Bosons with density-assisted hopping on the square lattice at filling 1

Each site of the infinite square lattice holds any number of bosons, n = b†b. A site has 4 neighbours.
H = −Σ_⟨ij⟩ K_ij + Σ u_i, with K_ij = b_i†b_j + 0.1b_i†(n_i + n_j)b_j + h.c. and u = 3n(n − 1).
Bound e, the lowest energy per site at mean density ⟨n⟩ = 1.

Bounds and percentage ranges are rounded outwards (lower ends down, upper ends up). Gaps and other percentages come from the printed numbers.

Anderson's bound writes H as a sum of overlapping cluster Hamiltonians h, each at least its lowest level. A chemical potential handles the density: replacing u by v = u + 0.2n shifts e by 0.2. Each h conserves N = Σ n, so small N can be diagonalized (levels at or near the minimum are rounded down, to certified floors). For the tail of large N, h is bounded by a sum of one-site floors, since K_ij ≤ κ_i + κ_j with κ = 0.9n + 0.2n².
A bond has h = −K₁₂ + ¼(v₁ + v₂). On |1, 1⟩, |2, 0⟩ (symmetrized) it is [0.1, −2.2; −2.2, 1.6]. For N = 0…4 the lowest levels are 0, −0.95, −1.4744, −1.457, −0.907. For whole n the floor is 0.55n² − 1.6n ≥ n − 3 on each end, so h ≥ N − 6, which is at least −1 from N = 5 on. So e ≥ −0.2 + 2 × (−1.4744) ≥ −3.149.

For the star of bonds around a site, let h be 0.57u + 0.32n at the centre, plus the mean of 0.43u + 0.91n − 2K over its 4 neighbours. For N = 0…8 the lowest levels are 0, −0.727, −1.134, −1.384, −1.508, −1.5097, −1.386, −1.136, −0.761, and none is below −0.262 from there to N = 11. For whole n the floor is 1.31n² − 3.19n ≥ 0.6n − 2.48 on the centre and 0.2225n² − 0.545n ≥ 0.6n − 1.4325 on each of 4 tips, so h ≥ 0.6N − 8.21, which is at least −1.01 from N = 12 on. The stars add up to H with u replaced by u + 1.23n, so e ≥ −1.23 − 1.5097 ≥ −2.740.

Trial states bound e from above. The best Gutzwiller product of one-site states that was found has probabilities P(0), P(1), … ≈ 0.250, 0.527, 0.196, 0.025, 0.002, <0.001, … with |⟨b⟩| = 0.95. From its unrounded amplitudes, on-site energy 1.6814 and hopping −4.1836 give e ≤ −2.502. Products of clusters of 2 sites, holding 1/4 of the bonds, give −2.513. Those of 4 sites, holding 1/2 of the bonds, give −2.527.

In the table, a cluster's bonds first have equal weights within a class, each with its share of its ends. Then each u, n and bond gets its own weight. The chemical potential is optimized for every entry. Sectors up to the listed N are certified one by one, on symmetric states, which hold the lowest level by Perron–Frobenius. A double star is a bond and every bond that touches it. Gaps from the reweighted bounds to −2.527 are relative to T = 4.17, the size of the hopping energy in the cluster product.
clusters | sites | N ≤ | states in the largest sector | e ≥ (equal) | e ≥ (reweighted) | gap | seconds
bonds | 2 | 24 | 13 | −3.149 | −3.149 | 15% | 0.06
4-rings | 4 | 10 | 47 | −2.819 | −2.819 | 7.0% | 0.04
stars | 5 | 13 | 194 | −2.745 | −2.740 | 5.1% | 0.2
two 4-rings on one bond | 6 | 15 | 3936 | −2.729 | −2.716 | 4.5% | 2
double stars | 8 | 19 | 20449 | −2.686 | −2.668 | 3.4% | 11

Once averaged over the lattice's symmetries, a state has the same ⟨n⟩, ⟨u⟩ and ⟨K⟩ throughout each class, and reweighting exploits that. The optimum of the equally weighted double stars has these uncertified averages:
part | averages | its best share of the class's u or K
α: 2 sites of degree 4 | ⟨n⟩ = 1.00, ⟨u⟩ = 1.53 | 0.69
β: 6 sites of degree 1 | ⟨n⟩ = 1.00, ⟨u⟩ = 1.41 | 0.31
1 bond α–α | ⟨K⟩ = 2.01 | 0.30
6 bonds α–β | ⟨K⟩ = 2.10 | 0.70
After reweighting, ⟨u⟩ = 1.51 on sites and ⟨K⟩ = 2.09 on bonds. Leaving the weights of n, of u or of the bonds unoptimized gives −2.668, −2.680 or −2.682. With all weights free, also making equivalent sites agree on every P(n) up to n = 4 adds nothing visible. At the reweighted optimum (−2.668) the 8-site cluster has N = 8, and P(n) ≈ 0.231, 0.558, 0.193, 0.018, <0.001, … on a site of degree 4, against 0.246, 0.534, 0.195, 0.024, 0.001, <0.001, … in the cluster product. Thus −2.668 ≤ e ≤ −2.527, and the Gutzwiller bound is too high by 0.59% to 4.0% of T.

With the hopping scaled by s, using reweighted two 4-rings on one bond:
s | e ≥ | Gutzwiller e ≤ | its largest |⟨b⟩|
1/4 | −0.166 | −0.005 | 0.36
1/2 | −0.788 | −0.583 | 0.85
3/4 | −1.702 | −1.488 | 0.92
5/4 | −3.779 | −3.570 | 0.97
As e is concave in s, the true hopping energy at s = 1 is at least (−3.779 + 2.527)/0.25 = −5.008 and at most (−2.527 + 0.788)/0.5 = −3.478.